A one-dimensional cluster A₂BC with contact forces

The real line holds two bosons A of mass 1, one particle B of mass 5 and a fixed centre C. H = Σpᵢ²/2mᵢ + Σgᵢⱼδ(xᵢ − xⱼ) over six pairs (ħ = 1), where g(AA) = −1, g(AB) = −1, g(AC) = −2 and g(BC) = −3. Is A₂BC stable, and where is the bottom E of its spectrum?

Decimal bounds, including those on the margin of stability, are rounded outwards (lower ones down, upper ones up). Percentages come from the printed bounds.

A pair of reduced mass μ has the cusp exp(−κ|x|), with κ = −μg: κ(AA) = 1 × 1/2 = 1/2, κ(AB) = 1 × 5/6 = 5/6, κ(AC) = 2 × 1 = 2 and κ(BC) = 3 × 5 = 15. So A₂ is bound at −½ × 1/2 × 1 = −1/4, AB is bound at −½ × 5/6 × 1 = −5/12, AC is bound at −½ × 2 × 2 = −2 and BC is bound at −½ × 15 × 3 = −45/2.

Share each particle's kinetic energy equally among its attractive pairs (three for A, three for B), which then have reduced masses μ(AA) = 3/2, μ(AB) = 5/2, μ(AC) = 3 and μ(BC) = 15. That gives E ≥ −Σμg²/2 = −331/4 = −82.7500.

Barta: E is at least the least Hψ/ψ of any positive ψ. The product ψ of the six cusps cancels every δ, and decays in each gap at the rate a = Σκ of the pairs spanning it. With vᵢ = −∂ᵢ ln ψ/mᵢ, the six orderings up to reflection have
ordering | a | v | Hψ/ψ = −Σ½mv² | probability
AABC | 10/3, 17/3, 19 | −10/3, −7/3, −8/3, 0 | −50/9 − 49/18 − 160/9 = −469/18 | 0.2162
AACB | 10/3, 17/3, 50/3 | −10/3, −7/3, 0, 10/3 | −50/9 − 49/18 − 250/9 = −649/18 | 0.2465
ABAC | 10/3, 55/3, 19 | −10/3, −3, −2/3, 0 | −50/9 − 45/2 − 2/9 = −509/18 | 0.0668
ABCA | 10/3, 55/3, 10/3 | −10/3, −3, 0, 10/3 | −50/9 − 45/2 − 50/9 = −605/18 | 0.3809
ACAB | 10/3, 55/3, 50/3 | −10/3, 0, 5/3, 10/3 | −50/9 − 25/18 − 250/9 = −625/18 | 0.0762
BAAC | 50/3, 55/3, 19 | −10/3, −5/3, −2/3, 0 | −250/9 − 25/18 − 2/9 = −529/18 | 0.0134
The least value, in AACB, proves E ≥ −649/18 ≥ −36.0556. The probabilities go as 1/Πa, and averaging with their unrounded values gives E ≤ −32.2518.

The v need not be a gradient. Squaring ∂ᵢ + mᵢvᵢ proves E ≥ −max Σ½mv² whenever the separation speeds of two neighbours, before and after their exchange, add up to at least −2g: 2 for AA, 2 for AB, 4 for AC and 6 for BC. The centre C keeps v = 0. The optimum rounds to this, with v reversed and negated in mirror images.
ordering | v | Σ½mv²
AABC | −3.75, −2.75, −2.94, 0 | 32.4215
AACB | −3.46, −2.46, 0, 3.06 | 32.4206
ABAC | −3.65, −3.19, −1, 0 | 32.6015
ABCA | −3.29, −3, 0, 3 | 32.41205
ACAB | −3.07, 0, 1.54, 3.25 | 32.3045
BAAC | −3.47, −1.93, −0.93, 0 | 32.39715
In ABCA, for instance, AB has 0.29 + 1.71 = 2 with BACA, BC has 3 + 3 = 6 with ACBA and CA has 3 + 1 = 4 with ABAC. Hence E ≥ −32.6015.

For an upper bound, let the rate in a gap depend freely on the two groups that it separates: a = 3.3 for A–ABC, 16.2 for B–A₂C, 19.7 for C–A₂B, 5.8 for A₂–BC and 18.3 for AB–AC.
ordering | probability, rounded to sum to 1 | v | Σ½mv² | contacts Σga
AABC | 0.2051 | −3.3, −2.5, −2.78, 0 | 27.89 | −3.3 − 5.8 − 59.1 = −68.2
AACB | 0.2495 | −3.3, −2.5, 0, 3.24 | 34.81 | −3.3 − 11.6 − 48.6 = −63.5
ABAC | 0.0650 | −3.3, −3, −1.4, 0 | 28.93 | −3.3 − 18.3 − 39.4 = −61
ABCA | 0.3881 | −3.3, −3, 0, 3.3 | 33.39 | −3.3 − 54.9 − 6.6 = −64.8
ACAB | 0.0791 | −3.3, 0, 2.1, 3.24 | 33.89 | −6.6 − 36.6 − 16.2 = −59.4
BAAC | 0.0132 | −3.24, −2.1, −1.4, 0 | 29.43 | −16.2 − 18.3 − 39.4 = −73.9
The unrounded entries give E ≤ −32.3053, and sums of 3, 8 and 24 such functions, with identical particles told apart and then symmetrized, give −32.3215, −32.3518 and −32.3638 (0.78 s).

Against E ≤ −32.3638, relative gaps are 156% for shared kinetic energy, 11% for Barta and 0.17% for the unrounded v, whose bound is −32.4182 (10 ms). Uncertified, the optimum's multipliers (and the trial state) give probability 0.412 (0.399) to ABCA, 0.251 (0.251) to AACB and 0.181 (0.193) to AABC, the trial state's three likeliest orderings, while ⟨δ⟩ is 1.79 (1.76) for AA, 2.75 (2.72) for AB, 2.98 (2.98) for AC and 15.21 (15.21) for BC.

The same bound on the fragments gives thresholds of at least −26.6545 for A + ABC, −91/4 for A₂ + BC, at least −5.1883 for B + A₂C, −29/12 for AB + AC and at least −1.4497 for C + A₂B. So A₂BC is stable, by at least 5.7093, or about 18% of |E|.